Ground-state bootstrap of a ring of double wells

On the whole of ℝ⁴, with ħ = 1, H = ½(p_x² + p_y² + p_z² + p_w²) + V and
  V = −(x² + y² + z² + w²) + 0.5(x⁴ + y⁴ + z⁴ + w⁴) + 0.5(x²w² + x²y² + y²z² + z²w²).
Bound the ground energy E₀ on both sides.

Bounds, including derived ones, are rounded outwards (lower ones down, upper ones up). Widths, growth factors and percentages come from the printed numbers, and keep two significant digits.

Expanded, V = 0.5x⁴ + 0.5x²y² + 0.5x²w² + 0.5y⁴ + 0.5y²z² + 0.5z⁴ + 0.5z²w² + 0.5w⁴ − x² − y² − z² − w². The ground state is invariant under w → −w, z → −z, y → −y, x → −x, (y, w) → (w, y), (x, z) → (z, x) and (x, y, z, w) → (y, x, w, z). The partial derivatives of V are
  V_x = 2x³ + xy² + xw² − 2x
  V_y = x²y + 2y³ + yz² − 2y
  V_z = y²z + 2z³ + zw² − 2z
  V_w = x²w + z²w + 2w³ − 2w
Stationarity, ⟨[H, O]⟩ = 0, gives
  O = xp_x: ⟨p_x²⟩ = 2⟨x⁴⟩ + ⟨x²y²⟩ + ⟨x²w²⟩ − 2⟨x²⟩
So E₀ = ⟨ε⟩, with ε = 1.5x⁴ + 1.5x²y² + 1.5x²w² + 1.5y⁴ + 1.5y²z² + 1.5z⁴ + 1.5z²w² + 1.5w⁴ − 2x² − 2y² − 2z² − 2w².

Every state has ⟨O†O⟩ ≥ 0, and the ground state also has ⟨O†[H, O]⟩ ≥ 0, as O cannot lower its energy. For O = ∂_x + W, with a polynomial W, these are ⟨P⟩ ≥ 0 and ⟨N⟩ ≥ 0, where
  P = xV_x + W² − W_x, N = ½V_xx − 2WV_x + 0.5|∇W|², and likewise in the other variables.

From below:
  O = ∂_x + 0.8x: P₁ = 2x⁴ + x²y² + x²w² − 1.36x² − 0.8
  O = ∂_y + 0.8y: P₂ = x²y² + 2y⁴ + y²z² − 1.36y² − 0.8
  O = ∂_z + 0.8z: P₃ = y²z² + 2z⁴ + z²w² − 1.36z² − 0.8
  O = ∂_w + 0.8w: P₄ = x²w² + z²w² + 2w⁴ − 1.36w² − 0.8
  ε − 0.5P₁ − 0.5P₂ − 0.5P₃ − 0.5P₄ = 0.5x⁴ + 0.5x²y² + 0.5x²w² + 0.5y⁴ + 0.5y²z² + 0.5z⁴ + 0.5z²w² + 0.5w⁴ − 1.32x² − 1.32y² − 1.32z² − 1.32w² + 1.6
This equals −0.18 + vᵀGv, where the positive pivots of G's Gaussian elimination show that it is a sum of squares:
  v = (z² + w², y² − w², x² + w², 1), G = [0.5, 0.25, 0, −0.66; 0.25, 0.5, 0.25, −0.66; 0, 0.25, 0.5, −0.66; −0.66, −0.66, −0.66, 1.78], pivots ≈ 0.50, 0.38, 0.33, 0.038
Hence E₀ ≥ −0.18.

From above:
  O = ∂_x + 2.1x: N₅ = −8.4x⁴ − 4.2x²y² − 4.2x²w² + 11.4x² + 0.5y² + 0.5w² + 1.205
  O = ∂_y + 2.1y: N₆ = −4.2x²y² − 8.4y⁴ − 4.2y²z² + 0.5x² + 11.4y² + 0.5z² + 1.205
  O = ∂_z + 2.1z: N₇ = −4.2y²z² − 8.4z⁴ − 4.2z²w² + 0.5y² + 11.4z² + 0.5w² + 1.205
  O = ∂_w + 2.1w: N₈ = −4.2x²w² − 4.2z²w² − 8.4w⁴ + 0.5x² + 0.5z² + 11.4w² + 1.205
  −ε − 0.2N₅ − 0.2N₆ − 0.2N₇ − 0.2N₈ = 0.18x⁴ + 0.18x²y² + 0.18x²w² + 0.18y⁴ + 0.18y²z² + 0.18z⁴ + 0.18z²w² + 0.18w⁴ − 0.48x² − 0.48y² − 0.48z² − 0.48w² − 0.964
This equals −1.63 + vᵀGv:
  v = (z² + w², y² − w², x² + w², 1), G = [0.18, 0.09, 0, −0.24; 0.09, 0.18, 0.09, −0.24; 0, 0.09, 0.18, −0.24; −0.24, −0.24, −0.24, 0.666], pivots ≈ 0.18, 0.14, 0.12, 0.026
Hence E₀ ≤ 1.63.

Give weight 1 to x, y, z and w and weight 2 to each momentum. Both conditions, for all O up to a total weight, and stationarity, for products of two such O, form a semidefinite program in the moments. Its least and greatest ⟨H⟩ bound E₀, and its duals are checked exactly. The width between the bounds is relative to the zero-point energy, E₀ − min V ≈ 1.80.

constraints | free moments | lower | upper | width | seconds
⟨V⟩ with position moments only | 4 | −1.0001 | none | — | 0.04
weight 2, without ⟨O†[H, O]⟩ ≥ 0 | 4 | −0.15 | none | — | 0.1
weight 2 (19 operators) | 4 | −0.15 | 1.57 | 0.96 | 0.1
weight 3 (55 operators) | 10 | 0.778 | 1.08 | 0.17 | 0.4
weight 4 (140 operators) | 22 | 0.80073 | 0.813 | 0.0068 | 1
weight 5 (316 operators) | 43 | 0.8010114 | 0.801070 | 3.3×10⁻⁵ | 3
weight 6 (660 operators) | 80 | 0.80101641 | 0.80101699 | 3.2×10⁻⁷ | 11
weight 7 (1284 operators) | 143 | 0.80101647 | 0.80101648 | 5.6×10⁻⁹ | 63

Trial states give E₀ ≤ 0.820 (Hartree product) and E₀ ≤ 0.8010184 (20 oscillator states a variable). The bootstrap's upper bound passes the first at weight 4.

With constraints left out at weight 5, each bound's distance from the opposite end of the best interval, [0.80101647, 0.80101648], grows by the factor in brackets:

restriction | lower | upper
momenta appear in no product | 0.757 (×8700) | 1.37 (×11000)
no O above weight 2 mixes variables | 0.64 (×32000) | 1.19 (×7300)
⟨O†O⟩ only without momenta | 0.7979 (×610) | 0.8101 (×170)
⟨O†[H, O]⟩ ≥ 0 only to weight 4, stationarity kept | 0.80073 (×56) | 0.813 (×220)
⟨O†O⟩ only to weight 4 | 0.800983 (×6.6) | 0.8039 (×54)

The same constraints bound other means. The further columns are uncertified.

mean of | certified at weight 5 | a loose optimum at weight 2, without ⟨O†[H, O]⟩ ≥ 0 | Hartree product state
x² | [0.46700, 0.46704] | 0.6486 | 0.46
x²y² | [0.19994, 0.20000] | 0.18 | 0.21
y²w² | [0.22099, 0.22115] | 0.66 | 0.21
x⁴ | [0.55619, 0.55627] | 0.6636 | 0.54
p_x² | [0.57834, 0.57838] | 0.39 | 0.58

The loose optimum has ⟨x⁴⟩/⟨x²⟩² = 1.58, while the true ratio is in [2.549, 2.551]. O = x − 0.08x³ − 0.04xy² + 0.01xz² − 0.04xw² has zero mean, ⟨O[H, O]⟩ ≤ 0.377 and ⟨O²⟩ ≥ 0.36, so E₁ − E₀ ≤ 1.048 (diagonalization gives 1.045). A Gaussian with variances 0.42, 0.42, 0.42 and 0.42 gives E₀ ≤ 0.922, above the best upper bound by 6.7% of the zero-point energy.